Supersymmetric fermions on two tetrahedra that share an edge

Spinless fermions may not occupy both ends of a bond, and the bonds are 1–2, 1–3, 1–4, 2–3, 2–4, 3–4, 3–5, 3–6, 4–5, 4–6, 5–6. Pᵢ projects on the states with all neighbours of i empty, and H = Σᵢ λᵢ²Pᵢ + Σ λᵢλⱼ(Pᵢc†ᵢcⱼPⱼ + h.c.), the second sum over bonds. Find the lowest eigenvalue E₀, and the particle numbers N at which it occurs, for
  (a) λ = (1, 1, 1, 1, 1, 1)
  (b) λ = (2, 2, 1, 1, 1, 1)
  (c) λ = (1, 1, 3, 3, 3, 3)
  (d) λ = (2, 3, 2, 2, 3, 2)

(a) Q = Σ λᵢcᵢPᵢ has Q² = 0 and QQ† + Q†Q = H. So H ≥ 0, and Q pairs every state of positive energy with one of the other parity. Counting configurations by N gives Witten's index 1 − 6 + 4 = −1, so E₀ = 0. With kets listing the occupied sites, created in ascending order, Q|i⟩ = λᵢ|∅⟩ and
  Q|15⟩ = −|1⟩ + |5⟩; Q|16⟩ = −|1⟩ + |6⟩; Q|25⟩ = −|2⟩ + |5⟩; Q|26⟩ = −|2⟩ + |6⟩
On N = 1 to 2, Q has the ranks 1, 3, whatever the λ, as rescaling each ket by the product of its λᵢ shows. A sector has as many zero-energy states as configurations, minus the ranks of Q into it and out of it. At N = 1 the number of zero-energy states is 6 − 1 − 3 = 2, such as −|3⟩ + |4⟩. On that state Q gives the coefficients −1 + 1 on |∅⟩, and Q† finds no free site. All these sums vanish. At N = 2 the number of zero-energy states is 4 − 3 = 1, namely |15⟩ − |16⟩ − |25⟩ + |26⟩. On that state Q gives the coefficients −1 + 1 on |1⟩, 1 − 1 on |2⟩, 1 − 1 on |5⟩, −1 + 1 on |6⟩, and Q† finds no free site. All these sums vanish. So E₀ = 0, and it occurs only at N = 1 and 2.

(b) Now
  Q|15⟩ = −|1⟩ + 2|5⟩; Q|16⟩ = −|1⟩ + 2|6⟩; Q|25⟩ = −|2⟩ + 2|5⟩; Q|26⟩ = −|2⟩ + 2|6⟩
On N = 1 to 2, Q has the ranks 1, 3. At N = 1 the number of zero-energy states is 6 − 1 − 3 = 2, such as −|3⟩ + |4⟩. On that state Q gives the coefficients −1 + 1 on |∅⟩, and Q† finds no free site. All these sums vanish. At N = 2 the number of zero-energy states is 4 − 3 = 1, namely |15⟩ − |16⟩ − |25⟩ + |26⟩. On that state Q gives the coefficients −1 + 1 on |1⟩, 1 − 1 on |2⟩, 2 − 2 on |5⟩, −2 + 2 on |6⟩, and Q† finds no free site. All these sums vanish. So E₀ = 0, and it occurs only at N = 1 and 2.

(c) Now
  Q|15⟩ = −3|1⟩ + |5⟩; Q|16⟩ = −3|1⟩ + |6⟩; Q|25⟩ = −3|2⟩ + |5⟩; Q|26⟩ = −3|2⟩ + |6⟩
On N = 1 to 2, Q has the ranks 1, 3. At N = 1 the number of zero-energy states is 6 − 1 − 3 = 2, such as −|3⟩ + |4⟩. On that state Q gives the coefficients −3 + 3 on |∅⟩, and Q† finds no free site. All these sums vanish. At N = 2 the number of zero-energy states is 4 − 3 = 1, namely |15⟩ − |16⟩ − |25⟩ + |26⟩. On that state Q gives the coefficients −3 + 3 on |1⟩, 3 − 3 on |2⟩, 1 − 1 on |5⟩, −1 + 1 on |6⟩, and Q† finds no free site. All these sums vanish. So E₀ = 0, and it occurs only at N = 1 and 2.

(d) Now
  Q|15⟩ = −3|1⟩ + 2|5⟩; Q|16⟩ = −2|1⟩ + 2|6⟩; Q|25⟩ = −3|2⟩ + 3|5⟩; Q|26⟩ = −2|2⟩ + 3|6⟩
On N = 1 to 2, Q has the ranks 1, 3. At N = 1 the number of zero-energy states is 6 − 1 − 3 = 2, such as −|3⟩ + |4⟩. On that state Q gives the coefficients −2 + 2 on |∅⟩, and Q† finds no free site. All these sums vanish. At N = 2 the number of zero-energy states is 4 − 3 = 1, namely 6|15⟩ − 9|16⟩ − 4|25⟩ + 6|26⟩. On that state Q gives the coefficients −18 + 18 on |1⟩, 12 − 12 on |2⟩, 12 − 12 on |5⟩, −18 + 18 on |6⟩, and Q† finds no free site. All these sums vanish. So E₀ = 0, and it occurs only at N = 1 and 2.